Blume–Emery–Griffiths model on the stacked kagome lattice, with J₁, J₁′, K₁ and D

The infinite stacked kagome lattice consists of the integer points (x, y, z) with x and y not both even, with metric R² = x² + xy + y² + z². Each site has a spin S = 0 or ±1, and H = Σ J SᵢSⱼ + Σ K Sᵢ²Sⱼ² + Σ D Sᵢ², counting each pair once, with couplings labelled by symmetry class.

class | R² | example | pairs per site
1 | 1 | (1,0,0) to (0,1,0), Δz = 0 | 2
1′ | 1 | (1,0,0) to (1,0,1), Δz = ±1 | 1

Bound the ground-state energy per site, E₀, for (J₁, J₁′, K₁, D) = (4, 2, 1, 1), (−6, 1, 2, 2) and (3, 1, −2, 3).

With spatial averages Q = ⟨S²⟩, C = ⟨SᵢSⱼ⟩ and X = ⟨Sᵢ²Sⱼ²⟩, the energy per site is E = 2J₁C₁ + J₁′C₁′ + 2K₁X₁ + DQ. An inequality that holds in every state of a small cluster can be averaged over all the cluster's symmetry images. That makes it a linear constraint on these moments in any configuration, periodic or not. Below, a, b, c, … are the values on a cluster's sites, in order, and brackets give the classes of their pairs. Each step adds a constraint that the last optimum violates, and minimizes E again. The steps were picked from a wider search, with the final certificate known.

For (4, 2, 1, 1), E = Q + 8C₁ + 2C₁′ + 2X₁. Term by term, E ≥ −10 at the moments (Q, C₁, C₁′, X₁) = (0, −1, −1, 0).
On the pair a (1,0,0), b (0,1,0) [in class 1], ab + a²b² ≥ 0 in all 3² states, so L₁ = C₁ + X₁ ≥ 0. It was −1 at the last optimum; now linear programming gives E ≥ −8 at (0, −1, −1, 1).
On (1,0,0), (1,0,1) [in class 1′], a² + b² + 2ab ≥ 0 in all 3² states, so L₂ = Q + C₁′ ≥ 0. It was −1; now E ≥ −7 at (1, −1, −1, 1).
On the equilateral triangle a (1,0,0), b (0,1,0), c (1,1,0) [all pairs in class 1], 2a² + 2b² + 2c² + 3ab + 3ac + 3bc − a²b² − a²c² − b²c² ≥ 0 in all 3³ states, so L₃ = 2Q + 3C₁ − X₁ ≥ 0. It was −2; now E ≥ −4 at (1, −1/2, −1, 1/2).
On the sites of L₁, −a² − b² + a²b² ≥ −1 in all 3² states, so L₄ = 1 − 2Q + X₁ ≥ 0. It was −1/2; now E ≥ −8/3 at (2/3, −1/3, −2/3, 1/3).
The certificate is E + 8/3 = (3/2)L₁ + 2L₂ + (13/6)L₃ + (8/3)L₄, in which no term is negative. From above, a search of periodic cells suggests S = −1 at (0,1,0), (1,1,1); S = +1 at (1,1,0), (0,1,1); otherwise S = 0, with periods (2,0,0), (0,2,0), (0,0,2) (6-site cell). Per cell SᵢSⱼ sums to −4 over 12 and −4 over 6 pairs, which matches the optimum, so E₀ = −8/3.
Relative to the ordering energy (a uniformly random configuration’s energy minus this one’s), 14/9 + 8/3 = 38/9, the gap went 174%, 126%, 103%, 32%, 0, and dropping one constraint reopens it to 12% (L₁), 16% (L₂), 103% (L₃) or 32% (L₄). For general couplings the multipliers are (4K₁ + D − J₁′)/2 on L₁, J₁′ on L₂, (4J₁ + J₁′ − 4K₁ − D)/6 on L₃ and (2J₁ + 2J₁′ − 2K₁ − 2D)/3 on L₄. Varying D alone, the proof holds for −2 ≤ D ≤ 5. Below −2 the structure is beaten by S = −1 where y + z ≡ 0 mod 2; otherwise S = +1 (6-site cell), with moments (1, −1/3, −1, 1). Above 5 it is beaten by S = 0 everywhere, with moments (0, 0, 0, 0).

For (−6, 1, 2, 2), E = 2Q − 12C₁ + C₁′ + 4X₁. With L₁ to L₄, E ≥ −12 at (0, 1, 0, 0).
On the sites of L₁, the integer N = a−b has ⟨N⟩ = 0 and ⟨N²⟩ = 2Q − 2C₁, so N(N−1) ≥ 0 gives L₅ = Q − C₁ ≥ 0. It was −1; now E ≥ −7 at (1, 1, −1, 1).
The certificate is E + 7 = L₂ + 4L₄ + 9L₅ + 3(1 − C₁). Take S = −1 where z ≡ 0 mod 2; otherwise S = +1 (6-site cell). Per cell SᵢSⱼ sums to 12 over 12 and −6 over 6 pairs, which matches the optimum, so E₀ = −7.
Relative to the ordering energy, 28/9 + 7 = 91/9, the gap went 49%, 0, and dropping one constraint reopens it to 40% (L₄) or 49% (L₅). Dropping just L₂ costs nothing. The simpler choice of S = −1 everywhere has moments (1, 1, 1, 1), so the certificate's nonzero term is L₂ = 2, and it lies 2 above the lower bound.

For (3, 1, −2, 3), E = 3Q + 6C₁ + C₁′ − 4X₁. With L₁ to L₅, E ≥ −4 at (1, −1/3, −1, 1).
The certificate is E + 4 = 2L₃ + (1 − Q) + (1 + C₁′) + 2(1 − X₁). Take S = −1 where y + z ≡ 0 mod 2; otherwise S = +1 (6-site cell). Per cell SᵢSⱼ sums to −4 over 12 and −6 over 6 pairs, which matches the optimum, so E₀ = −4.
Relative to the ordering energy, 2/9 + 4 = 38/9, dropping one constraint reopens the gap to 142% (L₃). As C₁ = −1/3 + (1/3)L₃ + (2/3)(1 − Q) − (1/3)(1 − X₁), any configuration within ε of E₀ has −1/3 − (1/6)ε ≤ C₁ ≤ −1/3 + (2/3)ε.

The searches whose results were kept took 0.3 s.